The mixture A₂₀B in a one-dimensional trap, with contact forces

20 bosons A of mass 3 and one particle B of mass 1 move in ℝ, each with p²/2m + ½mx² (ħ = ω = 1). A pair at distance r has V = 0.05δ(r) for AA and V = −0.15δ(r) for AB. E is the ground-state energy.

Bounds, including those on the pairs' levels, are rounded outwards (lower ones down, upper ones up). The gap and percentages come from the printed numbers.

The total mass is 60 + 1 = 61. Post's identity makes H − 1/2 a sum of pair terms ½wp² + ½kr² + V, with k = mm′/61 and w = (m + m′)²/(61mm′). For gδ(r) the lowest level is η√(wk), where 2Γ(¾ − η/2)/Γ(¼ − η/2) = −γ and γ = g/(w³k)^¼.
pair | number | k | w | √(wk) | γ | η | level ≥
AA | 190 | 9/61 | 4/61 | 0.09836 | 0.6226 | 0.7782 | 0.0765
AB | 20 | 3/61 | 16/183 | 0.06557 | −1.981 | −1.9036 | −0.1249
So E ≥ 0.5 + 190 × 0.0765 − 20 × 0.1249 = 12.5370.

The internal kinetic energy of A₂₀ can be reshared, since any normalized mix of pᵢ − P/N, pⱼ − P′/N′ and two species' relative momentum is conjugate to r, with P and P′ their total momenta. A share s from N bosons of total mass M gives like pairs w = 4s/M, and n unlike pairs √w = Σ√(s(N − 1)²/Mn) + √((M + M′)²/61MM′n). A gives 0.84 (was 60/61) to AA and 0.16 (was 1/61) to AB (10 ms to optimize).
pair | w, rounded down | √(wk) | γ | η | level ≥
AA | 0.84 × 1/15 ≥ 0.056000 | 0.09090 | 0.7008 | 0.8047 | 0.0731
AB | [√(0.16 × 361/1200) + √(61/1200)]² ≥ 0.19789 | 0.09865 | −1.07356 | −0.4311 | −0.0426
Now E ≥ 0.5 + 190 × 0.0731 − 20 × 0.0426 = 13.5370.

From above take exp(−½Σar²), with a = 0.11 for AA and 0.11 for AB. A pair has ⟨r²⟩ = (1/2)R and ⟨δ⟩ = 1/√(πR), where R is its resistance in a network of conductances a. Modes within A have stiffness 20 × 0.11 + 1 × 0.11 = 2.31. Energies are rounded up.
pair | R | (1/4)a(1/m + 1/m′) | (1/4)kR | ⟨V⟩ | all such pairs
AA | 2/2.31 ≈ 0.8658 | 0.01834 | 0.03194 | 0.03032 | 15.31400
AB | (19/20)/2.31 + 1/2.200 ≈ 0.8658 | 0.03667 | 0.01065 | −0.09095 | −0.87260
With the centre of mass, E ≤ 14.9414.

So 13.5370 ≤ E ≤ 14.9414. The gap 1.4044 is 19% of the trial state's Σ|⟨V⟩| = 7.58, and resharing closed 42% of Post's. Gaussians of the unrounded widths overshoot the reshared levels by totals of 1.0127 for AA and 0.3888 for AB, leaving 0.0029 for the trial state's extra kinetic energy and rounding. Repulsion wins, as E is above the free 10.5.

Changing only AB gives:
V for AB | A's share to AB | Post | reshared | upper
0.15δ(r) | 0.031 | 16.453 | 16.470 | 17.782
−0.075δ(r) | 0.072 | 14.599 | 14.750 | 15.814
−0.3δ(r) | 0.35 | 4.761 | 10.654 | 12.960